Which solvable potential comes closest to a Coulomb potential with an exponential core?

In the continuum in three dimensions, H = −½∇² + V(r) in atomic units, with V(r) = −1/r + 10e^(−2r). With n radial nodes, bound the levels (n = 0, ℓ = 0), (n = 0, ℓ = 1), (n = 0, ℓ = 2) and (n = 2, ℓ = 0) by pointwise comparison with solvable potentials. Errors, in brackets, are relative to the binding energy.

Bounds are rounded outwards (lower ones down, upper ones up). Errors and the gap come from the printed numbers.

Let U be V plus the centrifugal term. If U − W ≥ c everywhere, min–max puts each level above c plus W's level, and U − W ≤ c puts it below. Each c is proved in interval arithmetic, for rounded parameters. Only some of the forms tried are listed. On each side the last is the best, leaving aside any that barely improves on a simpler one. Errors are measured from the middle of the node count's interval.

For n = 0, ℓ = 0, U = −1/r + 10e^(−2r), and a validated node count gives −0.17104 < E < −0.17103.
- The Kratzer form, W = ½[s(s − 1)/r² − b/r], has the level ½[−b²/(2n + 2s)²]. With s = 0.97 and b = 0.692: W = −0.01455/r² − 0.346/r and U − W ≥ −0.1951, tightest at r ≈ 2.7. Adding ½[−(0.692/1.94)²] ≈ −0.0636 gives E ≥ −0.259 (51%).
- The Pöschl–Teller form, W = ½[α²s(s − 1)/sinh²(αr) − α²b(b + 1) sech²(αr)], has the level ½[−α²(b − s − 2n)²] if b > s + 2n. With α = 0.21, s = 0.94 and b = 3.37: W = −0.00124362/sinh²(0.21r) − 0.324728145 sech²(0.21r) and U − W ≥ −0.083, tightest at r ≈ 2.8 and 8.5. Adding ½[−(0.21·2.43)²] ≈ −0.1302 gives E ≥ −0.214 (25%).
- The pseudoharmonic form, W = ½[s(s − 1)/r² + b²r²], has the level ½[b(4n + 2s + 1)]. With s = 1.83 and b = 0.118: W = 0.75945/r² + 0.006962r² and U − W ≤ −0.3994, tightest at r ≈ 0.90 and 4.5. Adding ½[0.118·4.66] ≈ 0.2749 gives E ≤ −0.124 (28%).
- Pöschl–Teller, with α = 0.22, s = 1.95 and b = 4.43: W = 0.0448305/sinh²(0.22r) − 0.58212858 sech²(0.22r) and U − W ≤ 0.0009, tightest at r ≈ 1.1, 3.8 and ∞. Adding ½[−(0.22·2.48)²] ≈ −0.1488 gives E ≤ −0.147 (14%).
- Kratzer, with s = 2.77 and b = 4.12: W = 2.45145/r² − 2.06/r and U − W ≤ 0.1158, tightest at r ≈ 1.5 and 4.4. Adding ½[−(4.12/5.54)²] ≈ −0.2765 gives E ≤ −0.160 (6.5%).
The gap is 32%. This is how far the two best curves lie from U:
r | 1.5 | 2.6 | 4.1 | 6.2 | 9
probability inside r | 2% | 15% | 49% | 85% | 98%
Pöschl–Teller, below | 0.2209 | 0.0017 | 0.0102 | 0.0055 | 0.0003
Kratzer, above | 0.0008 | 0.0156 | 0.0003 | 0.0086 | 0.0283

For n = 0, ℓ = 1, U = −1/r + 10e^(−2r) + 1/r², and a validated node count gives −0.10612 < E < −0.10611.
- Kratzer, with s = 1.99 and b = 1.85: W = 0.98505/r² − 0.925/r and U − W ≥ −0.0148, tightest at r ≈ 4.3. Adding ½[−(1.85/3.98)²] ≈ −0.1080 gives E ≥ −0.123 (16%).
- Pöschl–Teller, with α = 0.24, s = 1.98 and b = 2.88: W = 0.05588352/sinh²(0.24r) − 0.32182272 sech²(0.24r) and U − W ≥ −0.08906, tightest at r ≈ 3.0 and 6.9. Adding ½[−(0.24·0.9)²] ≈ −0.02333 gives E ≥ −0.1124 (5.9%).
- Pöschl–Teller, with α = 0.15, s = 2.43 and b = 5.18: W = 0.039092625/sinh²(0.15r) − 0.3601395 sech²(0.15r) and U − W ≤ 0.0002, tightest at r ≈ 0.88, 5.6 and ∞. Adding ½[−(0.15·2.75)²] ≈ −0.0851 gives E ≤ −0.084 (21%).
- Kratzer, with s = 3.04 and b = 3.46: W = 3.1008/r² − 1.73/r and U − W ≤ 0.06353, tightest at r ≈ 5.7. Adding ½[−(3.46/6.08)²] ≈ −0.161925 gives E ≤ −0.0983 (7.4%).
- The Eckart form, W = ½[s(s − 1)α²/sinh²(αr) − bα coth(αr)], has the level ½[−b²/(2n + 2s)² − α²(n + s)²] if b > 2α(n + s)². With α = 0.049, s = 3.08 and b = 3.68: W = 0.0076908832/sinh²(0.049r) − 0.09016 coth(0.049r) and U − W ≤ 0.09066, tightest at r ≈ 1.3, 5.5 and ∞. Adding ½[−(3.68/6.16)² − 0.15092²] ≈ −0.18983 gives E ≤ −0.0991 (6.6%).

For n = 0, ℓ = 2, U = −1/r + 10e^(−2r) + 3/r², and a validated node count gives −0.055064 < E < −0.055063.
- Pöschl–Teller, with α = 0.12, s = 2.11 and b = 3.38: W = 0.01686312/sinh²(0.12r) − 0.10659168 sech²(0.12r) and U − W ≥ −0.04531, tightest at r ≈ 5.0 and 12. Adding ½[−(0.12·1.27)²] ≈ −0.01161 gives E ≥ −0.0570 (3.5%).
- Coulomb, with s = 3 and b = 2: W = 3/r² − 1/r and U − W ≥ 0, tightest at r = ∞. Adding ½[−(2/6)²] ≈ −0.055556 gives E ≥ −0.05556 (0.90%).
- Pseudoharmonic, with s = 3.22 and b = 0.0223: W = 3.5742/r² + 0.000248645r² and U − W ≤ −0.12234, tightest at r ≈ 0.75 and 13. Adding ½[0.0223·7.44] ≈ 0.08296 gives E ≤ −0.0393 (29%).
- Pöschl–Teller, with α = 0.079, s = 3.24 and b = 7.02: W = 0.0226473408/sinh²(0.079r) − 0.1756853982 sech²(0.079r) and U − W ≤ 0.00008, tightest at r ≈ 10 and ∞. Adding ½[−(0.079·3.78)²] ≈ −0.04459 gives E ≤ −0.0445 (19%).
- Kratzer, with s = 3.61 and b = 2.71: W = 4.71105/r² − 1.355/r and U − W ≤ 0.01842, tightest at r ≈ 9.6. Adding ½[−(2.71/7.22)²] ≈ −0.07044 gives E ≤ −0.0520 (5.6%).

For n = 2, ℓ = 0, U = −1/r + 10e^(−2r), and a validated node count gives −0.03649 < E < −0.03648.
- Coulomb, with s = 1 and b = 2: W = −1/r and U − W ≥ 0, tightest at r = ∞. Adding ½[−(2/6)²] ≈ −0.05556 gives E ≥ −0.0556 (52%).
- Pöschl–Teller, with α = 0.13, s = 0.94 and b = 5.63: W = −0.00047658/sinh²(0.13r) − 0.315412305 sech²(0.13r) and U − W ≥ −0.04408, tightest at r ≈ 2.5 and 18. Adding ½[−(0.13·0.69)²] ≈ −0.004023 gives E ≥ −0.0482 (32%).
- Pseudoharmonic, with s = 1.65 and b = 0.00449: W = 0.53625/r² + 0.00001008005r² and U − W ≤ −0.04121, tightest at r ≈ 37. Adding ½[0.00449·12.3] ≈ 0.027614 gives E ≤ −0.0135 (63%).
- Pöschl–Teller, with α = 0.031, s = 1.66 and b = 11.7: W = 0.0005264358/sinh²(0.031r) − 0.071397495 sech²(0.031r) and U − W ≤ 0.00053, tightest at r ≈ 25 and ∞. Adding ½[−(0.031·6.04)²] ≈ −0.017529 gives E ≤ −0.0169 (54%).
- Kratzer, with s = 2.32 and b = 2.35: W = 1.5312/r² − 1.175/r and U − W ≤ 0.00501, tightest at r ≈ 18. Adding ½[−(2.35/8.64)²] ≈ −0.03699 gives E ≤ −0.0319 (13%).

By these comparisons, the step from (n = 0, ℓ = 2) up to (n = 2, ℓ = 0) is between 0.003 and 0.024, which proves their order.